Adsorbed layer on the honeycomb lattice, with a hard core, V₄ and V₅

The infinite honeycomb lattice consists of the integer points (x, y) with x − y not divisible by 3, with metric R² = x² + xy + y². Each site has an occupation n = 0 or 1, and H = Σ V nᵢnⱼ, counting each pair once, with couplings labelled by symmetry class. No two particles may form a pair of class 1 or 2. The particles model adatoms on the threefold hollows of a close-packed layer, ignoring any lower symmetry of the substrate.

class | R² | example | pairs per site
1 | 1 | (1,0) to (0,1) | 3/2
2 | 3 | (2,0) to (0,1) | 3
4 | 7 | (−2,0) to (0,1) | 3
5 | 9 | (−2,0) to (1,0) | 3

Bound the least energy per site E₀ at each coverage θ from 0 to close packing, for (V₄, V₅) = (20, −13), (−1, −1) and (−3, −1).

With spatial averages θ = ⟨n⟩ and P = ⟨nᵢnⱼ⟩, the energy per site is E = 3V₄P₄ + 3V₅P₅. An inequality that holds in every state of a small cluster can be averaged over all the cluster's symmetry images. That makes it a linear constraint on these moments in any configuration, periodic or not. Below, a, b, c, … are the values on a cluster's sites, in order, and brackets give the classes of their pairs. Coexisting domains of two structures attain the chord between their points (θ, E). Kanamori's method proves a chord to be E₀ by writing E minus the chord as a sum of nonnegative terms.

For (20, −13), E = 60P₄ − 39P₅. A search of periodic cells suggests these structures, with moments (θ, P₄, P₅):
I: the empty lattice; (0, 0, 0); E = 0
II: particles only at (0,1), with periods (3,0), (0,3) (6-site √3×√3 cell); (1/6, 0, 1/6); E = −13/2
III: particles only at (0,1), (2,1), with periods (2,2), (−2,4) (8-site 2×2 cell); (1/4, 0, 0); E = 0

On the pair a (−2,0), b (1,0) [in class 5], L₁ = ⟨b(1−a)⟩ = θ − P₅ ≥ 0.
Chord I–II is exact, as E + 39θ = 39L₁ + 60P₄ ≥ 0.
On the 7-site cluster a (1,0), b (2,0), c (−1,1), d (0,1), e (2,1), f (0,2), g (1,2), add these lines, whose means follow the arrows:
  2e − (a + b + c + d + f + g) → −4θ
  bc + cg → 2P₄
  −2ce → −2P₅
  ag + bf − 2de → 0, in a further class 3, with R² = 4
Over 14 allowed states the least sum is −1, so L₂ = 1 − 4θ + 2P₄ − 2P₅ ≥ 0.
Chord II–III is exact, as E − (78θ − 39/2) = (39/2)L₂ + 21P₄ ≥ 0.
On the centred triangle a (1,−1), b (1,0), c (2,0), d (0,1) [all pairs excluded], only one particle fits, so L₃ = 1 − 4θ ≥ 0.
Also 1/4 − θ = (1/4)L₃, so III is close-packed.

So at chemical potential μ the ground state has θ = 1/6 for −39 < μ < 78. A linear program at fixed θ also bounds E₀, starting from the range that the one-site moment leaves each term alone (Fréchet's inequalities). The table gives its bound at the θ of II and III as larger clusters are admitted, and the worst gap there, relative to |E| = 13/2 of II.

θ | 1/6 | 1/4 | gap
each term alone (Fréchet) | −13/2 | −39/4 | 150%
plus L on ≤ 4 sites | −13/2 | −39/4 | 150%
plus L on ≤ 7 sites | −13/2 | 0 | 0

For (−1, −1), E = −3P₄ − 3P₅. The candidates are:
I: θ = 0, E = 0
II: θ = 1/6, E = −1/2
IV: particles only where 4x − y ≡ 1, 11 mod 12 (8-site cell); (1/4, 1/12, 1/12); E = −1/2

On a (1,0), b (0,1), c (3,1), d (0,2) [ab, ad, bd excluded; ac, cd in class 4; bc in 5], the integer N = a+b−c+d has ⟨N⟩ = 2θ and ⟨N²⟩ = 4θ − 4P₄ − 2P₅, so N(N−1) ≥ 0 gives L₄ = θ − 2P₄ − P₅ ≥ 0.
Chord I–II is exact, as E + 3θ = (3/2)L₁ + (3/2)L₄ ≥ 0.
Chord II–IV is exact, as E + 1/2 = (1/2)L₂ + 2L₄ ≥ 0.
So θ = 1/6 for −3 < μ < 0. At θ = 1/6 the linear program's bound, with Fréchet's inequalities always kept, drops from −1/2 to −1 without L₄. No other single L matters there.

For (−3, −1), E = −9P₄ − 3P₅. The candidates are:
I: θ = 0, E = 0
V: particles only where 4x − y ≡ 1, 8 mod 18 (12-site cell); (1/6, 1/12, 0); E = −3/4
IV: θ = 1/4, E = −1

Chord I–V is exact, as E + (9/2)θ = (9/2)L₄ + (3/2)P₅ ≥ 0.
On a (0,−1), b (1,−1), c (−1,0), d (1,0), e (2,0), f (−1,1), g (0,1), k (0,2), add:
  e + k − (a + b + c + d + f + g) → −4θ
  −(ae + bk + ck + ef) → −4P₄
  2(ak + ce) → 4P₅
  ag + bf + cd − 3ek → 0, in class 3
Over 21 allowed states the least sum is −1, so L₅ = 1 − 4θ − 4P₄ + 4P₅ ≥ 0.
Chord V–IV is exact, as E − (−3θ − 1/4) = 4L₄ + (1/4)L₅ ≥ 0.
So θ = 1/6 for −9/2 < μ < −3. At θ = 1/4 the linear program's bound drops from −1 to −3 without L₄ and −9/8 without L₅. No other single L matters there.

The searches whose results were kept took 0.2 s, with candidate clusters and inequalities already listed.